A spin glass with local fields on the honeycomb lattice, repeating every 18 sites

The infinite honeycomb lattice consists of the integer points (x, y) with x − y not divisible by 3, with metric R² = x² + xy + y². Spins σ = ±1 have H = −Σ J σσ′ − Σ η σ, with bonds on the pairs at R² = 1. The couplings have periods (3,3) and (−3,6). A cell's sites are a (1,0), b (0,1), c (2,1), d (0,2), e (1,2), f (3,2), g (−1,3), h (1,3), i (2,3), j (−1,4), k (0,4), l (2,4), m (−2,5), n (0,5), o (1,5), p (−1,6), q (1,6), r (0,7). Two letters name a bond, which may cross into the next cell. Unless listed, J = 1 and η = 0.

Sample 1: J = −1 on ab, cp, cr, gq, lo; η = −1 on p; η = 1 on a, e, j, m; η = −2 on f, l; η = 2 on b, d, o, r.
Sample 2: J = −1 on am, bl, fr; η = −1 on q, r; η = 1 on i; η = −2 on l, p.
Sample 3: J = −1 on am, bl, de, dg, eh, jk, jm, kn, no; η = −1 on i, k, r; η = 1 on b, l; η = 2 on a, c.
Sample 4: J = −1 on cr, gq, jm, no, np, qr; η = 1 on g, i, j; η = −2 on k, l, p; η = 2 on f.

Bound each sample's ground-state energy per cell, E₀, over all configurations of the infinite lattice.

Per cell, E = −S + 2W, where S is the sum of the strengths |J| and |η|, and W is that sum over the broken (positive) terms. A loop with a negative product of J, or a path [a…b] with a negative product of J and its two end fields, must break one of these terms. If such loops and paths are weighted so that those through each term add to at most its strength, their total weight is at most W. Those tried here repeat no letter, paths have at most 6 terms, and loops must close in the infinite lattice.

Sample 1 has S = 44. Its shortest candidates have 3 terms ([ab], [ap], [bl], [fm], [fr]), and the best weights give W ≥ 4. Breaking bl, fm, fr, a in every cell (a single letter is a field) would pay for these, but gives [bam] no break. Allowing up to 4, 5 terms (15, 36 candidates) gives 6, 8.
The certificate puts weight 1 on [ab], [bl], [fr], [fm], [onp], [dgqo], [decr], [ehil]. So E₀ ≥ −44 + 2·8 = −28.
Setting σ = −1 only on c, f, i, l breaks ab, bl, ce, fm, fr, gq, hi, p, so W = 8 and E₀ = −28. The shortest loops and paths proved 50% of W. A ground state can break terms with spare strength only at zero density, and here these are am, ap, bd, cp, fi, gj, hk, jk, jm, kn, lo, qr, j.

Sample 2 has S = 34. Its shortest candidate has 3 terms ([il]), and the best weights give W ≥ 1. Breaking il in every cell would pay for it, but gives [lbap] no break. Allowing up to 5, 6 terms (4, 15 candidates) gives 2, 4.
The certificate puts weight 1 on [il], amjknp, cehifr, [lbdgq]. So E₀ ≥ −34 + 2·4 = −26.
Setting σ = +1 only on f, m breaks bl, fi, jm, i, so W = 4 and E₀ = −26. The shortest loops and paths proved 25% of W. Strength is spare on ab, cp, de, fm, gj, hk, lo, no, oq, qr, p, r.

Sample 3 has S = 36. Its shortest candidates have 3 terms ([bl], [cr], [il]), and the best weights give W ≥ 2. Breaking cr, l in every cell would pay for these, but gives [bdec] no break. Allowing up to 4, 5, 6 terms (4, 11, 30 candidates) gives 2, 3, 4.
The certificate puts weight 1 on [cr], [il], [bdec], fmjgqr. So E₀ ≥ −36 + 2·4 = −28.
Setting σ = +1 only on a, b, c, e, g, j, n, p breaks bd, cr, gq, l, so W = 4 and E₀ = −28. The shortest loops and paths proved 50% of W. Strength is spare on ab, am, ap, bl, cp, dg, eh, fi, hi, hk, jk, kn, lo, no, np, oq, a, k.

Sample 4 has S = 38. Its shortest candidates have 3 terms ([il], [jk]), and the best weights give W ≥ 2. Breaking il, jk in every cell would pay for these, but gives [fmj] no break. Allowing up to 4, 5, 6 terms (7, 13, 31 candidates) gives 4, 5, 6.
The certificate puts weight 1 on [il], [jk], [knp], [fmap], [gdbl], cehifr. So E₀ ≥ −38 + 2·6 = −26.
Setting σ = +1 only on f, g, j, n, r breaks dg, fi, fm, jk, kn, i, so W = 6 and E₀ = −26. The shortest loops and paths proved 33% of W. Strength is spare on ab, cp, de, gj, gq, hk, jm, lo, no, oq, qr, f.

All this took 0.09 s.